Ising model on the hcp lattice, with J₁, J₁′, J₂, J₃, J₄′ and J₆

The infinite hcp lattice consists of the integer points (x, y, z) with x − y ≡ 0 mod 3 for even z and x − y ≡ 1 mod 3 for odd z, with metric R² = x² + xy + y² + 2z². Each site has a spin σ = ±1, and H = Σ J σᵢσⱼ, counting each pair once, with couplings labelled by symmetry class.

class | R² | example | pairs per site
1 | 3 | (0,0,0) to (1,1,0), Δz = 0 | 3
1′ | 3 | (0,0,0) to (1,0,1), Δz = ±1 | 3
2 | 6 | (0,0,0) to (0,2,1) | 3
3 | 8 | (0,0,0) to (0,0,2) | 1
4′ | 9 | (0,0,0) to (3,0,0), Δz = 0 | 3
6 | 12 | (0,0,0) to (2,2,0) | 3

Bound the ground-state energy per site, E₀, for (J₁, J₁′, J₂, J₃, J₄′, J₆) = (10, 11, −8, 10, 11, 8), (12, −3, −2, 8, 7, 6), (5, 4, 2, 2, 2, 2) and (8, 3, 2, −3, 4, 2).

With spatial averages C = ⟨σᵢσⱼ⟩, the energy per site is E = 3J₁C₁ + 3J₁′C₁′ + 3J₂C₂ + J₃C₃ + 3J₄′C₄′ + 3J₆C₆. An inequality that holds in every state of a small cluster can be averaged over all the cluster's symmetry images. That makes it a linear constraint on these moments in any configuration, periodic or not. Below, a, b, c, … are the values on a cluster's sites, in order, and brackets give the classes of their pairs. Each step adds a constraint that the last optimum violates, and minimizes E again. The steps were picked from a wider search, with the final certificate known.

For (10, 11, −8, 10, 11, 8), E = 30C₁ + 33C₁′ − 24C₂ + 10C₃ + 33C₄′ + 24C₆. Term by term, E ≥ −154 at the moments (C₁, C₁′, C₂, C₃, C₄′, C₆) = (−1, −1, 1, −1, −1, −1).
On the equilateral triangle a (0,0,0), b (1,1,0), c (1,0,1) [ab in class 1; ac, bc in 1′], ⟨(a+b+c)²⟩ = 3 + 2C₁ + 4C₁′ ≥ 1, as the sum is odd, so L₁ = 1 + C₁ + 2C₁′ ≥ 0. It was −2 at the last optimum; now linear programming gives E ≥ −121 at (−1, 0, 1, −1, −1, −1).
On the right triangle a (0,0,0), b (2,2,0), c (0,2,1) [ac, bc in 2; ab in 6], (a+b−c)² ≥ 1 gives L₂ = 1 − 2C₂ + C₆ ≥ 0. It was −2; now E ≥ −97 at (−1, 0, 0, −1, −1, −1).
On (0,0,0), (3,0,0), (0,3,0) [all pairs in class 4′], (a+b+c)² ≥ 1 gives L₃ = 1 + 3C₄′ ≥ 0. It was −2; now E ≥ −75 at (−1, 0, 0, −1, −1/3, −1).
On (0,0,0), (1,1,0), (−1,2,0) [all pairs in class 1], (a+b+c)² ≥ 1 gives L₄ = 1 + 3C₁ ≥ 0. It was −2; now E ≥ −66 at (−1/3, −1/3, 0, −1, −1/3, −1).
On (4,−2,0), (0,0,0), (2,2,0) [all pairs in class 6], (a+b+c)² ≥ 1 gives L₅ = 1 + 3C₆ ≥ 0. It was −2; now E ≥ −58 at (−1/3, −1/3, 1/3, −1, −1/3, −1/3).
On (0,0,0), (1,0,1), (0,0,2) [ab, bc in 1′; ac in 3], (a+b+c)² ≥ 1 gives L₆ = 1 + 2C₁′ + C₃ ≥ 0. It was −2/3; now E ≥ −154/3 at (−1/3, −1/3, 1/3, −1/3, −1/3, −1/3).
On a (2,−1,0), b (0,0,0), c (3,0,0), d (2,2,0), e (0,3,0) [ab, ac, cd, de in 1; ad, bc, be, ce in 4′; ae, bd in 6], ⟨(a+b+c+d+e)²⟩ = 5 + 8C₁ + 8C₄′ + 4C₆ ≥ 1, so L₇ = 1 + 2C₁ + 2C₄′ + C₆ ≥ 0. It was −2/3; now E ≥ −87/2 at (0, −1/2, 1/3, 0, −1/3, −1/3).
On a (0,0,0), b (2,−2,1), c (−2,0,1), d (0,2,1), e (0,0,2) [ab, ac, ad, be, ce, de in 2; ae in 3; bc, bd, cd in 6], ⟨(b+c+d−a−e)²⟩ = 5 − 12C₂ + 2C₃ + 6C₆ ≥ 1, so L₈ = 2 − 6C₂ + C₃ + 3C₆ ≥ 0. It was −1; now E ≥ −79/2 at (0, −1/2, 1/6, 0, −1/3, −1/3).
On the triangular bipyramid a (1,0,−1), b (2,−1,0), c (0,0,0), d (1,1,0), e (1,0,1) [bc, bd, cd in 1; ab, ac, ad, be, ce, de in 1′; ae in 3], ⟨(a+b+c+d+e)²⟩ = 5 + 6C₁ + 12C₁′ + 2C₃ ≥ 1, so L₉ = 2 + 3C₁ + 6C₁′ + C₃ ≥ 0. It was −1; now E ≥ −137/4 at (0, −1/4, 1/12, −1/2, −1/3, −1/3).
The certificate is E + 137/4 = (25/4)L₃ + (13/8)L₅ + (3/4)L₆ + (57/8)L₇ + 4L₈ + (21/4)L₉, in which no term is negative. From above, a search of periodic cells suggests σ = −1 only where 2x + 8y + 3z ≡ 0, 1, 2, 3, 4, 6, 13, 15 mod 16 (16-site cell). Per cell 24 of 48, 30 of 48, 22 of 48, 12 of 16, 32 of 48 and 32 of 48 pairs are antiparallel, which matches the optimum, so E₀ = −137/4.
Relative to the ordering energy (a uniformly random configuration’s energy minus this one’s), 137/4, the gap went 350%, 253%, 183%, 119%, 93%, 69%, 50%, 27%, 15%, 0, and dropping one constraint reopens it to 36% (L₃), 9.5% (L₅), 0.73% (L₆), 14% (L₇), 18% (L₈) or 15% (L₉). For general couplings the multipliers are (3J₁′ + 4J₄′ − 4J₁ − J₂ − 2J₃)/4 on L₃, (3J₁′ + 3J₂ + 8J₆ − 4J₁ − 2J₃)/8 on L₅, (3J₂ + 6J₃ − 3J₁′)/4 on L₆, (12J₁ − 9J₁′ + 3J₂ + 6J₃)/8 on L₇, −J₂/2 on L₈ and (3J₁′ − J₂ − 2J₃)/4 on L₉. Varying J₄′ alone, the proof holds for J₄′ ≥ 19/4.

For (12, −3, −2, 8, 7, 6), E = 36C₁ − 9C₁′ − 6C₂ + 8C₃ + 21C₄′ + 18C₆. With L₁ to L₉, E ≥ −35 at (−1/3, 1, 0, −1, 0, −1/3).
On the sites of L₆, (a−b+c)² ≥ 1 gives L₁₀ = 1 − 2C₁′ + C₃ ≥ 0. It was −2; now E ≥ −26 at (−1/3, 0, 0, −1, 0, −1/3).
On a (1,−2,0), b (0,0,0), c (3,0,0), d (1,1,0), e (−1,2,0) [ab, bd, be, cd, de in 1; ad, bc in 4′; ac, ae, ce in 6], ⟨(a+b+c+d+e)²⟩ = 5 + 10C₁ + 4C₄′ + 6C₆ ≥ 1, so L₁₁ = 2 + 5C₁ + 2C₄′ + 3C₆ ≥ 0. It was −2/3; now E ≥ −49/2 at (−1/3, 0, 1/6, −1, −1/6, 0).
On (0,0,0), (0,2,1), (0,0,2) [ab, bc in 2; ac in 3], (a−b+c)² ≥ 1 gives L₁₂ = 1 − 2C₂ + C₃ ≥ 0. It was −1/3; now E ≥ −47/2 at (−1/3, 0, 0, −1, −1/6, 0).
On a (2,−1,0), b (0,0,0), c (3,0,0), d (1,1,0), e (2,2,0) [ab, ac, ad, bd, cd, ce, de in 1; ae, bc in 4′; be in 6], ⟨(a+b+c+d+e)²⟩ = 5 + 14C₁ + 4C₄′ + 2C₆ ≥ 1, so L₁₃ = 2 + 7C₁ + 2C₄′ + C₆ ≥ 0. It was −2/3; now E ≥ −23 at (−1/5, 0, 0, −1, −1/5, −1/5).
On the centred hexagon a (2,−1,0), b (0,0,0), c (3,0,0), d (1,1,0), e (−1,2,0), f (2,2,0), g (0,3,0) [ab, ac, ad, bd, be, cd, cf, de, df, dg, eg, fg in 1; ae, af, bc, bg, cg, ef in 4′; ag, bf, ce in 6], ⟨(a+b+c+d+e+f+g)²⟩ = 7 + 24C₁ + 12C₄′ + 6C₆ ≥ 1, so L₁₄ = 1 + 4C₁ + 2C₄′ + C₆ ≥ 0. It was −2/5; now E ≥ −21 at (0, 0, 0, −1, −1/3, −1/3).
The certificate is E + 21 = L₃ + 2L₅ + L₈ + (9/2)L₁₀ + 9L₁₄ + (5/2)(1 + C₃). Take σ = −1 only where 4x − y + 6z ≡ 0, 1, 4, 7, 9, 15, 18, 22 mod 24 (16-site cell). Per cell 24 of 48, 24 of 48, 24 of 48, 16 of 16, 32 of 48 and 32 of 48 pairs are antiparallel, which matches the optimum, so E₀ = −21.
Relative to the ordering energy, 21, the gap went 67%, 24%, 17%, 12%, 9.5%, 0, and dropping one constraint reopens it to 3.6% (L₅), 43% (L₁₀) or 9.5% (L₁₄). Dropping just L₃ or L₈ costs nothing. As C₁ = −(1/6)L₃ − (1/12)L₅ + (1/4)L₁₄, any configuration within ε of E₀ has −(1/6)ε ≤ C₁ ≤ (1/36)ε.

For (5, 4, 2, 2, 2, 2), E = 15C₁ + 12C₁′ + 6C₂ + 2C₃ + 6C₄′ + 6C₆. With L₁ to L₁₄, E ≥ −14 at (0, −1/2, −1, 1, −1/3, −1/3).
On the sites of L₂, (a+b+c)² ≥ 1 gives L₁₅ = 1 + 2C₂ + C₆ ≥ 0. It was −4/3; now E ≥ −10 at (0, −1/2, −1/3, 1, −1/3, −1/3).
On a (1,0,−1), b (2,−1,0), c (0,0,0), d (3,0,0), e (1,1,0), f (−1,2,0), g (1,0,1) [bc, bd, be, ce, cf, de, ef in 1; ab, ac, ae, bg, cg, eg in 1′; ad, af, dg, fg in 2; ag in 3; bf, cd in 4′; df in 6], ⟨(a+b+c+d+e+f+g)²⟩ = 7 + 14C₁ + 12C₁′ + 8C₂ + 2C₃ + 4C₄′ + 2C₆ ≥ 1, so L₁₆ = 3 + 7C₁ + 6C₁′ + 4C₂ + C₃ + 2C₄′ + C₆ ≥ 0. It was −4/3; now E ≥ −8 at (0, −1/2, 0, 1, −1/3, −1/3).
The certificate is E + 8 = (1/2)L₃ + (5/4)L₅ + (1/2)L₉ + (3/4)L₁₄ + (3/2)L₁₆. Take σ = −1 only where 5x + y − 3z ≡ 0, 3, 6, 9, 14, 17, 20, 23 mod 24 (16-site cell). Per cell 24 of 48, 32 of 48, 24 of 48, 8 of 16, 32 of 48 and 32 of 48 pairs are antiparallel, and the moments are (0, −1/3, 0, 0, −1/3, −1/3), so E₀ = −8.
Relative to the ordering energy, 8, the gap went 75%, 25%, 0, and dropping one constraint reopens it to 18% (L₅), 5.0% (L₉) or 25% (L₁₆). Dropping just L₃ or L₁₄ costs nothing. The simpler choice of σ = −1 only where x + y + 3z ≡ 0, 1, 2 mod 6 (12-site cell) has moments (1/9, −5/9, −1/9, 1, −1/3, −1/3), so the certificate's nonzero term is L₁₄ = 4/9, and it lies (3/4)·(4/9) = 1/3 above the lower bound.

For (8, 3, 2, −3, 4, 2), E = 24C₁ + 9C₁′ + 6C₂ − 3C₃ + 12C₄′ + 6C₆. With L₁ to L₁₆, E ≥ −27/2 at (0, −1/2, 0, 1, −1/3, −1/3).
On a (1,−2,0), b (2,−1,0), c (0,0,0), d (3,0,0), e (1,1,0), f (−1,2,0), g (1,0,1) [ab, ac, bc, bd, be, ce, cf, de, ef in 1; bg, cg, eg in 1′; ag, dg, fg in 2; ae, bf, cd in 4′; ad, af, df in 6], ⟨(a+b+c+d+e+f+g)²⟩ = 7 + 18C₁ + 6C₁′ + 6C₂ + 6C₄′ + 6C₆ ≥ 1, so L₁₇ = 1 + 3C₁ + C₁′ + C₂ + C₄′ + C₆ ≥ 0. It was −1/6; now E ≥ −13 at (−1/9, −4/9, 0, 1, −1/3, 1/9).
On a (0,0,0), b (1,1,0), c (−1,2,0), d (1,0,1), e (0,2,1) [ab, ac, bc, de in 1; ad, bd, be, ce in 1′; ae, cd in 2], ⟨(a+b+c+d+e)²⟩ = 5 + 8C₁ + 8C₁′ + 4C₂ ≥ 1, so L₁₈ = 1 + 2C₁ + 2C₁′ + C₂ ≥ 0. It was −1/9; now E ≥ −64/5 at (−1/15, −7/15, 1/15, 1, −1/3, −1/15).
On a (2,−1,0), b (0,0,0), c (3,0,0), d (1,1,0), e (−1,2,0), f (2,2,0), g (0,3,0), k (1,0,1), l (2,1,1), m (0,2,1), add these lines, whose means follow the arrows:
  4(ab + ac + ad + bd + be + cd + cf + de + df + dg + eg + fg) → 48C₁
  4(ak + bk + cl + dk + dl + dm + em + fl + gm) → 36C₁′
  2(al + bm + ck + ek + fm + gl) → 12C₂
  3(ae + af + bc + bg + cg + ef) → 18C₄′
  2(ag + bf + ce) → 6C₆
Over 2¹⁰ states the least sum is −24, so L₁₉ = 4 + 8C₁ + 6C₁′ + 2C₂ + 3C₄′ + C₆ ≥ 0. It was −4/15; now E ≥ −38/3 at (−1/9, −1/3, −1/9, 1, −1/3, 1/9).
The certificate is E + 38/3 = (7/6)L₃ + (3/2)L₁₄ + 4L₁₇ + L₁₈ + (1/2)L₁₉ + 3(1 − C₃). Take σ = −1 only where 4x − y ≡ 0, 1, 3, 7, 10, 12 mod 18 (12-site cell). Per cell 20 of 36, 24 of 36, 20 of 36, 0 of 12, 24 of 36 and 16 of 36 pairs are antiparallel, which matches the optimum, so E₀ = −38/3.
Relative to the ordering energy, 38/3, the gap went 6.6%, 2.6%, 1.1%, 0, and dropping one constraint reopens it to 6.6% (L₃), 3.4% (L₁₄), 6.6% (L₁₇), 0.66% (L₁₈) or 1.1% (L₁₉). For general couplings the multipliers are (8J₂ + 6J₄′ − J₁ − 3J₁′ − 8J₆)/6 on L₃, (3J₁ − 3J₁′ − 6J₆)/2 on L₁₄, 2J₂ + 4J₆ − J₁ on L₁₇, 2J₁ − 3J₁′ + 5J₂ − 8J₆ on L₁₈, (3J₁′ + 4J₆ − J₁ − 4J₂)/2 on L₁₉ and −J₃ on (1 − C₃). Varying J₄′ alone, the proof holds for J₄′ ≥ 17/6.

The searches whose results were kept took 0.2 s, with candidate clusters and inequalities already listed.